Stability against breakup of t d K⁻ μ⁻ μ⁻

Five point charges move in continuous three-dimensional space, with H = Σ pᵢ²/2mᵢ + Σᵢ<ⱼ qᵢqⱼ/rᵢⱼ and ħ = 1. Particles 1 to 5 are t, d, K⁻, μ⁻, μ⁻, with charges +1, +1, −1, −1, −1 and masses 26.58, 17.75, 4.672, 1, 1 in muon masses, so that energies are in muonic hartree. Only Coulomb forces act, and nothing decays. E is the bottom of the spectrum, at zero total momentum, with identical particles symmetric in space. Labels such as 13 name groups of particles. Is there a bound state, and by how much?

All bounds are rounded outwards (lower ones down, upper ones up). Percentages come from the printed numbers and, except the first trial function's, are rounded down.

By the HVZ theorem the continuum starts at the lowest breakup into two fragments. A trial energy proves binding only against lower bounds on those. A fragment with no attraction counts as 0, and a pair with attraction −g/r and ν = 1/mᵢ + 1/mⱼ has −g²/(2ν). Triples are bounded below by a verified local energy (Barta) or by their pairs, and quadruples by a splitting into triples or by H₂'s clamped-nuclei curve. Upper bounds come from Gaussians or from their own breakups. Rounded outwards:
13 (t K⁻): g = 1, ν = 1/26.58 + 1/4.672, energy [−1.98679, −1.98678]
14 (t μ⁻), 15: g = 1, ν = 1/26.58 + 1, energy [−0.48188, −0.48187]
23 (d K⁻): g = 1, ν = 1/17.75 + 1/4.672, energy [−1.84926, −1.84925]
24 (d μ⁻), 25: g = 1, ν = 1/17.75 + 1, energy [−0.47334, −0.47333]
123 (t d K⁻): [−2.08680, −2.07829], at least 4.6% below its pair 13
124 (t d μ⁻), 125: [−0.53992, −0.53857], at least 11% below its pair 14
134 (t K⁻ μ⁻), 135: [−1.98998, −1.98678], not shown to be below its pair 13
145 (t μ⁻ μ⁻): [−0.51027, −0.50753], at least 5.3% below its pair 14
234 (d K⁻ μ⁻), 235: [−1.85212, −1.84925], not shown to be below its pair 23
245 (d μ⁻ μ⁻): [−0.50065, −0.49809], at least 5.2% below its pair 24
1234 (t d K⁻ μ⁻), 1235: [−2.90009, −2.56503]
1245 (t d μ⁻ μ⁻): [−1.09190, −1.05086]
1345 (t K⁻ μ⁻ μ⁻): [−1.98987, −1.98678]
2345 (d K⁻ μ⁻ μ⁻): [−1.85205, −1.84925]

The breakups, up to symmetry, are:
fragments | their charges | energy
1234 + 5 | 0, −1 | [−2.90009, −2.56503]
245 + 13 | −1, 0 | [−2.48744, −2.48487]
134 + 25 | −1, 0 | [−2.46332, −2.46011]
145 + 23 | −1, 0 | [−2.35953, −2.35678]
234 + 15 | −1, 0 | [−2.33400, −2.33112]
123 + 45 | +1, −2 | [−2.08680, −2.07829]
1345 + 2 | −2, +1 | [−1.98987, −1.98678]
2345 + 1 | −2, +1 | [−1.85205, −1.84925]
1245 + 3 | 0, −1 | [−1.09190, −1.05086]
124 + 35 | +1, −2 | [−0.53992, −0.53857]
345 + 12 | −3, +2 | 0
The lowest is 1234 + 5.

A first trial function is exp(−Σ aᵢⱼrᵢⱼ²), with a₁₃ = 4.5, a₁₄ = a₁₅ = 0.0021, a₂₃ = 0.026, a₂₄ = a₂₅ = 0.10 and the rest zero. Its kinetic energy is (3/2)Σaν ≈ (3/2)(4.5 × 0.2517 + 2 × 0.0021 × 1.038 + 0.026 × 0.2704 + 2 × 0.10 × 1.056) ≈ 2.033. Each ⟨1/r⟩ is √(8/(πΩ)), where Ω is the pair's resistance in a network of conductances aᵢⱼ: Ω₁₂ = 33.37, Ω₁₃ = 0.2220, Ω₁₄ = Ω₁₅ = 41.81, Ω₂₃ = 33.21, Ω₂₄ = Ω₂₅ = 9.808, Ω₃₄ = Ω₃₅ = 41.66, Ω₄₅ = 19.59. The potential energy is 0.2762 − 3.387 − 2 × 0.2468 − 0.2769 − 2 × 0.5095 + 2 × 0.2472 + 0.3605 ≈ −4.045. The total, about −2.012, is 31% short of −2.90009.

Sums of such Gaussians, symmetrized and with every aᵢⱼ locally optimized as a random search adds terms, under a growing cap on their widths, give in ball arithmetic the upper bounds U. Margins are relative, and rounded down.
Gaussians | U | margin below −2.90009 | below −2.56503 (no proof) | seconds
1 | −2.102 | −27.6% | −18.1% | 0.2
4 | −2.438 | −16.0% | −4.96% | 1.1
12 | −2.475 | −14.7% | −3.51% | 3.2
35 | −2.57994 | −11.1% | 0.581% | 6.3
100 | −2.59117 | −10.7% | 1.01% | 14
300 | −2.59356 | −10.6% | 1.11% | 53

The best U is 0.029 below the fragments' own upper bound, but two upper bounds prove nothing. Binding stays unproved until 1234 + 5 can be shown to lie above −2.59356. A separate splitting of H into triples gives E ≥ −3.6346, so the binding energy is at most 1.07.

In the last trial state (⟨1/r⟩ is rounded so as to raise the energy, and ⟨r⟩ is uncertified):
pairs | qᵢqⱼ | ⟨1/r⟩ | ⟨r⟩ | ⟨r⟩ of the pair alone
12 | +1 | 1.4092 | 0.865 | –
13 | −1 | 3.1683 | 0.515 | 0.377
14, 15 | −1 | 0.61432 | 2.82 | 1.56
23 | −1 | 2.3782 | 0.704 | 0.406
24, 25 | −1 | 0.63799 | 2.79 | 1.58
34, 35 | +1 | 0.57441 | 2.86 | –
45 | +1 | 0.30614 | 4.46 | –